Magnetization curves of an Ising model on the sodalite net, with J₁, J₃ and J₄

The infinite sodalite net has sites (2,1,0), (1,2,0), (2,0,1), (0,2,1), (1,0,2), (0,1,2), repeated with periods (2,2,2), (2,−2,2) and (−2,2,2), with metric R² = x² + y² + z². Each site has a spin σ = ±1, and H = Σ J σᵢσⱼ, counting each pair once, with couplings labelled by symmetry class.

class | R² | example | pairs per site
1 | 2 | (2,1,0) to (1,2,0) | 2
3 | 6 | (1,2,0) to (2,0,1) | 4
4 | 8 | (2,1,0) to (0,1,2) | 2

Bound the least energy per site E₀ at each magnetization M from 0 to 1, for (J₁, J₃, J₄) = (2, 1, 1), (20, 3, 12), (3, 2, 2) and (4, 1, −1).

With spatial averages M = ⟨σ⟩ and C = ⟨σᵢσⱼ⟩, the energy per site is E = 2J₁C₁ + 4J₃C₃ + 2J₄C₄. An inequality that holds in every state of a small cluster can be averaged over all the cluster's symmetry images. That makes it a linear constraint on these moments in any configuration, periodic or not. Below, a, b, c, … are the values on a cluster's sites, in order, and brackets give the classes of their pairs. Coexisting domains of two structures attain the chord between their points (M, E). Kanamori's method proves a chord to be E₀ by writing E minus the chord as a sum of nonnegative terms.

For (2, 1, 1), E = 4C₁ + 4C₃ + 2C₄. A search of periodic cells suggests these structures, with moments (M, C₁, C₃, C₄):
I: σ = −1 only at (2,1,0), (2,0,1), (0,2,1), with periods (2,2,2), (2,−2,2), (−2,2,2) (6-site cell); (0, −1/3, −1/3, 1/3); E = −2
II: σ = −1 only where y ≡ 1 mod 2 (6-site cell); (1/3, −1/3, −1/3, 1); E = −2/3
III: σ = −1 only at (2,1,0), with periods (2,2,2), (2,−2,2), (−2,2,2) (6-site cell); (2/3, 1/3, 1/3, 1/3); E = 10/3
IV: σ = +1 everywhere; (1, 1, 1, 1); E = 10

On the regular hexagon a (2,1,0), b (1,2,0), c (2,0,1), d (0,2,1), e (1,0,2), f (0,1,2) [ab, ac, bd, ce, df, ef in class 1; ad, ae, bc, bf, cf, de in 3; af, be, cd in 4], ⟨(a+b+c+d+e+f−1)²⟩ = 7 − 12M + 12C₁ + 12C₃ + 6C₄ ≥ 1, as the sum is odd, so L₁ = 1 − 2M + 2C₁ + 2C₃ + C₄ ≥ 0.
Chord I–II is exact, as E − (4M − 2) = 2L₁ ≥ 0.
On the sites of L₁, ⟨(a+b+c+d+e+f−3)²⟩ = 15 − 36M + 12C₁ + 12C₃ + 6C₄ ≥ 1, so L₂ = 7 − 18M + 6C₁ + 6C₃ + 3C₄ ≥ 0.
Chord II–III is exact, as E − (12M − 14/3) = (2/3)L₂ ≥ 0.
On (2,1,0), (0,1,2) [in class 4], L₃ = ⟨(1−a)(1−b)⟩ = 1 − 2M + C₄ ≥ 0.
On (1,2,0), (2,0,1) [in class 3], L₄ = ⟨(1−a)(1−b)⟩ = 1 − 2M + C₃ ≥ 0.
On (2,1,0), (1,2,0) [in class 1], L₅ = ⟨(1−a)(1−b)⟩ = 1 − 2M + C₁ ≥ 0.
Chord III–IV is exact, as E − (20M − 10) = 2L₃ + 4L₄ + 4L₅ ≥ 0.

So in a field, with energy E − hM, M = 0 for 0 < h < 4, M = 1/3 for 4 < h < 12, M = 2/3 for 12 < h < 20 and M = 1 for h > 20. A linear program at fixed M also bounds E₀, starting from the range that the one-site moment leaves each term alone (Fréchet's inequalities). The table gives its bound at the M of I, II and III as larger clusters are admitted, and the worst gap there, relative to the 2 by which I beats a random arrangement with the same M, which has E = 0.

M | 0 | 1/3 | 2/3 | gap
each term alone (Fréchet) | −10 | −10/3 | 10/3 | 400%
plus L on ≤ 6 sites | −2 | −2/3 | 10/3 | 0

For (20, 3, 12), E = 40C₁ + 12C₃ + 24C₄. The candidates are:
V: σ = −1 only at (1,2,0), (3,2,0), (2,0,1), (0,1,2), (0,3,2), (2,0,3), with periods (4,0,0), (0,4,0), (0,0,4) (12-site cell); (0, −1, 1, −1); E = −52
VI: σ = −1 only where x + 2y ≡ 0 mod 4 (12-site cell); (1/3, −1/3, 1/3, −1/3); E = −52/3
III: M = 2/3, E = 76/3
IV: M = 1, E = 76

Chord V–VI is exact, as E − (104M − 52) = 6L₁ + 18L₃ + 28L₅ ≥ 0.
Chord VI–III is exact, as E − (128M − 60) = 2L₂ + 18L₃ + 28L₅ ≥ 0.
Chord III–IV is exact, as E − (152M − 76) = 24L₃ + 12L₄ + 40L₅ ≥ 0.
So M = 0 for 0 < h < 104, M = 1/3 for 104 < h < 128, M = 2/3 for 128 < h < 152 and M = 1 for h > 152. At M = 0 the linear program's bound, with Fréchet's inequalities always kept, drops from −52 to −60 without L₁. No other single L matters there.

For (3, 2, 2), E = 6C₁ + 8C₃ + 4C₄. The candidates are:
VII: σ = −1 only at (0,2,1), (1,0,2), (3,0,2), (0,1,2), (0,3,2), (0,2,3), with periods (4,0,0), (0,4,0), (0,0,4) (12-site cell); (0, 1/3, −1/3, −1); E = −14/3
VIII: σ = −1 only where z ≡ 0 mod 4 (12-site cell); (1/3, 1/3, −1/3, −1/3); E = −2
III: M = 2/3, E = 6
IV: M = 1, E = 18

On the equilateral triangle a (1,2,0), b (2,0,1), c (0,1,2) [all pairs in class 3], (a+b+c)² ≥ 1 gives L₆ = 1 + 3C₃ ≥ 0.
Chord VII–VIII is exact, as E − (8M − 14/3) = 3L₁ + L₃ + (2/3)L₆ ≥ 0.
Chord VIII–III is exact, as E − (24M − 10) = L₂ + L₃ + 2L₄ ≥ 0.
Chord III–IV is exact, as E − (36M − 18) = 4L₃ + 8L₄ + 6L₅ ≥ 0.
So M = 0 for 0 < h < 8, M = 1/3 for 8 < h < 24, M = 2/3 for 24 < h < 36 and M = 1 for h > 36. At M = 0 the linear program's bound drops from −14/3 to −26/3 without L₁ and −6 without L₆. No other single L matters there.

For (4, 1, −1), E = 8C₁ + 4C₃ − 2C₄. The candidates are:
IX: σ = +1 only where x ≡ 1 mod 2 (6-site cell); (−1/3, −1/3, −1/3, 1); E = −6
II: M = 1/3, E = −6
IV: M = 1, E = 10

On (2,1,0), (1,2,0), (2,0,1) [ab, ac in 1; bc in 3], (a+b+c)² ≥ 1 gives L₇ = 1 + 2C₁ + C₃ ≥ 0.
Chord IX–II is exact, as E + 6 = 4L₇ + 2(1 − C₄) ≥ 0.
Chord II–IV is exact, as E − (24M − 14) = 4L₄ + 8L₅ + 2(1 − C₄) ≥ 0.
So M = 1/3 for 0 < h < 24 and M = 1 for h > 24.

The searches whose results were kept took 0.01 s, with candidate clusters and inequalities already listed.